Two-sided Dirac bounds for a muon bound to an exponential Th nucleus

In the continuum in three dimensions (ħ = c = 1, unit mass), the radial Dirac equations are G′ + κG/r = (1 + E − V)F and F′ − κF/r = (1 − E + V)G, with V = −0.657[1/r − (1/r + 0.56)e^(−1.12r)]. This models a fixed nucleus with Z = 90, with rounded parameters and no other forces, and mc² is taken as 105.7 MeV. Bound the lowest level above −1 for κ = −1 (1s1/2), κ = −2 (2p3/2) and κ = 1 (2p1/2). Errors are relative to the binding energy 1 − E.

Bounds are rounded outwards (lower ones down, upper ones up). Errors come from the printed numbers.

Eliminating F shows that Q = ∫[(G′ + κG/r)²/(1 + E − V) + (1 − E + V)G²] dr vanishes on an eigenfunction. Its denominator is positive for E > −1, as V ≤ 0. Completing the square with any guess y(r) for −F/G gives Q ≥ ∫(1 + y²)(L − E)G² dr, where L = V + (1 − y² + y′ − 2κy/r)/(1 + y²). So E ≥ inf L. Since Q falls as E rises, any G with Q < 0 at a trial energy under 1 puts a level below it (Talman's minimax). Averages are taken in G². From a simple start, and with coefficients from convex optimization, each step adds the term that does best and can be rounded and proved in interval arithmetic, with near ties going to the shorter formula. A few of the others, picked by rank, are compared with it, using unrounded and uncertified optima. The tables give L at a few radii, the lower bound's error, and the time to round and prove it. Errors are measured from the middle of a validated node count's interval.

Take κ = −1 (1s1/2). As V ≥ −0.657/r, E ≥ √(1 − 0.657²) ≥ 0.753 (109%).
1. With y = 0.2, L = V + (0.96 + 0.4/r)/1.04 ≥ 0.851, tightest at r ≈ 2.7.
2. Adding e^(−0.5r) removes 90% of the error. That gain would be 95% as large with r/(1 + r²) and 41% with r e^(−2r). With y = 0.215 − 0.215e^(−0.5r), y′ + 2y/r = 0.43/r + 0.1075(r − 4)e^(−0.5r)/r and L ≥ 0.8786, tightest at r ≈ 3.4.
3. Adding e^(−r) removes 80% of the error. That gain would be 98% as large with r/√(25 + r²) and 76% with r/(1 + r²). With y = 0.2185 − 0.256e^(−0.5r) + 0.038e^(−r), y′ + 2y/r = 0.437/r + 0.128(r − 4)e^(−0.5r)/r + 0.038(2/r − 1)e^(−r) and L ≥ 0.88113, tightest at r ≈ 1.7 and 4.6.
4. Adding r e^(−0.2r) removes 47% of the error. That gain would be 58% as large with r/(25 + r²) and 19% with r/√(0.25 + r²). With y = 0.244 − 0.28e^(−0.5r) + 0.036e^(−r) − 0.0118r e^(−0.2r), y′ + 2y/r = 0.488/r + 0.14(r − 4)e^(−0.5r)/r + 0.036(2/r − 1)e^(−r) + 0.00236(r − 15)e^(−0.2r) and L ≥ 0.88142, tightest at r ≈ 2.0 and 5.3.
A node count gives 0.88174451 < E < 0.88174452.
step | L(0.7) | L(2) | L(3.6) | L(6) | L(10) | error | time
1 | 1.130 | 0.861 | 0.857 | 0.878 | 0.896 | 26% | 10 ms
2 | 0.9060 | 0.8816 | 0.8787 | 0.8815 | 0.8886 | 2.7% | 0.1 s
3 | 0.88482 | 0.88126 | 0.88133 | 0.88162 | 0.88677 | 0.52% | 0.2 s
4 | 0.88651 | 0.88145 | 0.88161 | 0.88148 | 0.88244 | 0.27% | 0.4 s
G = r e^(−0.35r) has ⟨V⟩ = −961191/5492500 ≈ −0.175001 and ⟨0.35²/(1.8846 − V)⟩ ≈ 0.059552, whose sum is below −0.1154, so E ≤ 0.8846 (2.4%). G = r e^(−0.447√(r² + 6.25)) has ⟨V⟩ ≈ −0.180191950 and ⟨(0.447r/√(6.25 + r²))²/(1.88175 − V)⟩ ≈ 0.061941690, whose sum is below −0.11825, so E ≤ 0.88175 (0.0046%). The Schrödinger equation gives about 0.88279, rest mass included, which these bounds exclude even without the node count.

Take κ = −2 (2p3/2). As V ≥ −0.657/r, E ≥ √(1 − (0.657/2)²) ≥ 0.9445 (8.2%).
1. With y = 0.16, L = V + (0.9744 + 0.64/r)/1.0256 ≥ 0.9451, tightest at r ≈ 5.6.
2. Adding e^(−0.5r) removes 91% of the error. That gain would be 72% as large with r/√(4 + r²). With y = 0.1554 − 0.155e^(−0.5r), y′ + 4y/r = 0.6216/r + 0.0775(r − 8)e^(−0.5r)/r and L ≥ 0.94837, tightest at r ≈ 7.8.
3. Adding r e^(−0.2r) removes 54% of the error. That gain would be 78% as large with r/(0.25 + r²). With y = 0.161 − 0.154e^(−0.5r) − 0.0028r e^(−0.2r), y′ + 4y/r = 0.644/r + 0.077(r − 8)e^(−0.5r)/r + 0.00056(r − 25)e^(−0.2r) and L ≥ 0.94854, tightest at r ≈ 9.4.
A node count gives 0.94868632 < E < 0.94868633.
step | L(2) | L(4.6) | L(7.6) | L(12) | L(20) | error | time
1 | 1.0077 | 0.9459 | 0.9458 | 0.9473 | 0.9484 | 7.0% | 30 ms
2 | 0.94958 | 0.94866 | 0.94837 | 0.94897 | 0.95034 | 0.62% | 0.1 s
3 | 0.95170 | 0.94869 | 0.94858 | 0.94858 | 0.94860 | 0.29% | 0.3 s
G = r² e^(−0.3r) has ⟨V⟩ ≈ −0.0951902 and ⟨0.3²/(1.94887 − V)⟩ ≈ 0.0440509, whose sum is below −0.05113, so E ≤ 0.94887 (0.36%). G = r^2.23 e^(−0.338r) has ⟨V⟩ ≈ −0.096532931 and ⟨(0.23/r − 0.338)²/(1.9486937 − V)⟩ ≈ 0.045226598, whose sum is below −0.0513063, so E ≤ 0.9486937 (0.014%).

Take κ = 1 (2p1/2).
1. With y = −1.299/r + 0.14, y′ − 2y/r = 3.897/r² − 0.28/r and L ≥ 0.9404, tightest at r ≈ 5.4.
2. Adding r/(1 + r²) removes 96% of the error. That gain would be 96% as large with 1/(0.2 + r). With y = −1.296/r + 0.1656 − 0.225r/(1 + r²), y′ − 2y/r = 3.888/r² − 0.3312/r + 0.225(1 + 3r²)/(1 + r²)² and L ≥ 0.94609, tightest at r ≈ 4.4 and 21.
3. Adding e^(−0.5r) removes 54% of the error. That gain would be 91% as large with r/(25 + r²). With y = −1.26/r + 0.164 − 0.2447r/(1 + r²) − 0.02e^(−0.5r), y′ − 2y/r = 3.78/r² − 0.328/r + 0.2447(1 + 3r²)/(1 + r²)² + 0.01(4 + r)e^(−0.5r)/r and L ≥ 0.94623, tightest at r ≈ 4.6 and 11.
A node count gives 0.9463484 < E < 0.9463485.
step | L(2) | L(4.3) | L(7.2) | L(11) | L(20) | error | time
1 | 0.9958 | 0.9421 | 0.9419 | 0.9461 | 0.9517 | 11% | 90 ms
2 | 0.94759 | 0.94610 | 0.94637 | 0.94628 | 0.94611 | 0.48% | 0.3 s
3 | 0.94669 | 0.94625 | 0.94629 | 0.94624 | 0.94642 | 0.22% | 0.3 s
G = r² e^(−0.32r) has ⟨V⟩ ≈ −0.1009426 and ⟨(3/r − 0.32)²/(1.9465 − V)⟩ ≈ 0.0474410, whose sum is below −0.0535, so E ≤ 0.9465 (0.28%). G = r^2.19 e^(−0.348r) has ⟨V⟩ ≈ −0.10072217 and ⟨(3.19/r − 0.348)²/(1.94636 − V)⟩ ≈ 0.04708152, whose sum is below −0.05364, so E ≤ 0.94636 (0.022%).

Without the node counts, the best bounds above put E(−2) − E(−1) between 7.059 and 7.111 MeV, and E(1) − E(−2) between −0.261 and −0.230 MeV, which fixes the sign of this spin–orbit splitting.